Lower bounds from spin-reflection positivity for an eight-site piece of the square lattice in the Hubbard model

The sites, with one orbital each, lie on a square grid:

 1       2
 3   4   5   6   7
         8

The seven nearest-neighbour bonds are 3–4–5–6–7, 1–3, 2–5 and 5–8. The Hamiltonian is H = −t Σ hᵢⱼ + U Σ nᵢ↑nᵢ↓, where hᵢⱼ = Σσ (c†ᵢσ cⱼσ + h.c.) hops along a bond. Here t = 1 and U = 8, so energies are in units of t.

E(M) is the lowest energy of this finite lattice model with eight electrons and Sᶻ = M, that is, with total spin at least M. We certify these energies and the spin gap.

Bounds are rounded outwards (lower ones down, upper ones up), unless marked ≈. Differences and percentages come from the printed numbers, and errors marked < are rounded up.

Sites 1, 2, 4, 6 and 8 form one sublattice, against three in the other, and we start from half the difference, M = 1. Exchange particles and holes for the down spins, with a sign on one sublattice. A state becomes a 56×56 matrix W, indexed by the occupations a of five up electrons and b of five down holes. H acts as L(W) = TW + WT + D∘W, where T is the spinless hopping, ∘ multiplies entries, and D(a, b) = 40 − 8a·b. The cross term is minus a Gram matrix.

Replacing a Hermitian W by |W| can't raise that term and changes no other, so some lowest state has W₀ ⪰ 0 (Lieb). If W ≻ 0 and L(W) ⪰ eW, then E(1) tr(W₀W) = tr(W₀L(W)) ≥ e tr(W₀W). This matrix form of Barta's bound needs only 56×56 factorizations for 3,136 amplitudes. The one-electron levels are ±2.157, ±1.314, ±0.789 and 0 (twice). W = 1 has L(W) = 2T, so the lowest five give e ≈ 2×(−4.260) = −8.520. The best determinant found gives −1.71467 and a converged Lanczos vector −2.25845. Errors below are measured from the latter, as shares of the correlation energy between the two, 0.54378.

The matrix exp(−βT) is a projected spin-density-wave state, and multiplying its entries by exp(−gD), a Gutzwiller factor, keeps it positive. With tr W² = 1 and δ = 10⁻⁷ added to the diagonal, the largest e and the Rayleigh quotient bracket E(1) (a dash is below −100):

β | g = 0 | g = 0.05 | g = 0.1 | g = 0.2 | g = 0.3
0.1 | [−5.6, −1.1] | [−6.5, −0.8] | [−7.1, −0.6] | [−7.9, −0.2] | [−8.3, −0.1]
0.2 | [−3.4, −1.74] | [−4.8, −1.44] | [−5.8, −1.0] | [−7.2, −0.5] | [−7.9, −0.2]
0.3 | [−8.2, −1.76] | [−3.4, −1.77] | [−4.7, −1.46] | [−6.6, −0.7] | [−7.7, −0.3]
0.5 | [−33, −0.9] | [−7.4, −1.81] | [−3.07, −1.86] | [−5.6, −1.1] | [−7.1, −0.5]
1 | [–, 2.0] | [−24, −0.6] | [−6.7, −1.82] | [−4.2, −1.71] | [−6.3, −0.9]
2 | [–, 4.5] | [−37, 1.0] | [−14, −1.1] | [−5.4, −1.91] | [−5.8, −1.1]

The best lower bound here, at β = 0.5 and g = 0.1, errs by 149%, and the best upper bound, at β = 2 and g = 0.2, by 64%. Lanczos vectors grown from W = 1 needn't be positive, so δ is tuned for their lower bounds.

steps | least eigenvalue of W | δ | E(1) ≥ | error | E(1) ≤ | error
4 | 0.03 | 0.03 | −3.53 | 234% | −1.876 | 70%
8 | −0.03 | 0.1 | −3.70 | 265% | −2.140 | 22%
12 | −0.03 | 0.1 | −5.02 | 508% | −2.232 | 4.9%
16 | −0.008 | 0.1 | −5.56 | 607% | −2.2545 | 0.73%
24 | 0.002 | 0.001 | −2.53 | 50% | −2.25836 | 0.017%
32 | 0.001 | 3×10⁻⁴ | −2.323 | 12% | −2.25845 | <0.002%

After 101 Lanczos steps, W's eigenvalues begin 0.686, 0.381, 0.306, 0.208 and 0.200. With δ = 10⁻⁷ it proves −2.25848 ≤ E(1) ≤ −2.25845, in 0.06 s. Other sectors go the same way.

M | size of W | free electrons | E(M) ≥ | E(M) ≤ | E(M) − E(M − 1)
0 | 70 | −8.520 | −2.2585 | −2.2584 | –
1 | 56 | −8.520 | −2.2585 | −2.2584 | [−0.0001, 0.0001]
2 | 28 | −6.942 | −1.8852 | −1.8851 | [0.3732, 0.3734]
3 | 8 | −4.314 | −1.2201 | −1.2200 | [0.6650, 0.6652]
4 | 1 | 0.000 | 0.0000 | 0.0000 | [1.2200, 1.2201]

So E(1) belongs to a triplet, no state lies more than 0.0001 below it, and the lowest state of higher spin is 0.3732 to 0.3734 above it, against 1.578 for free electrons.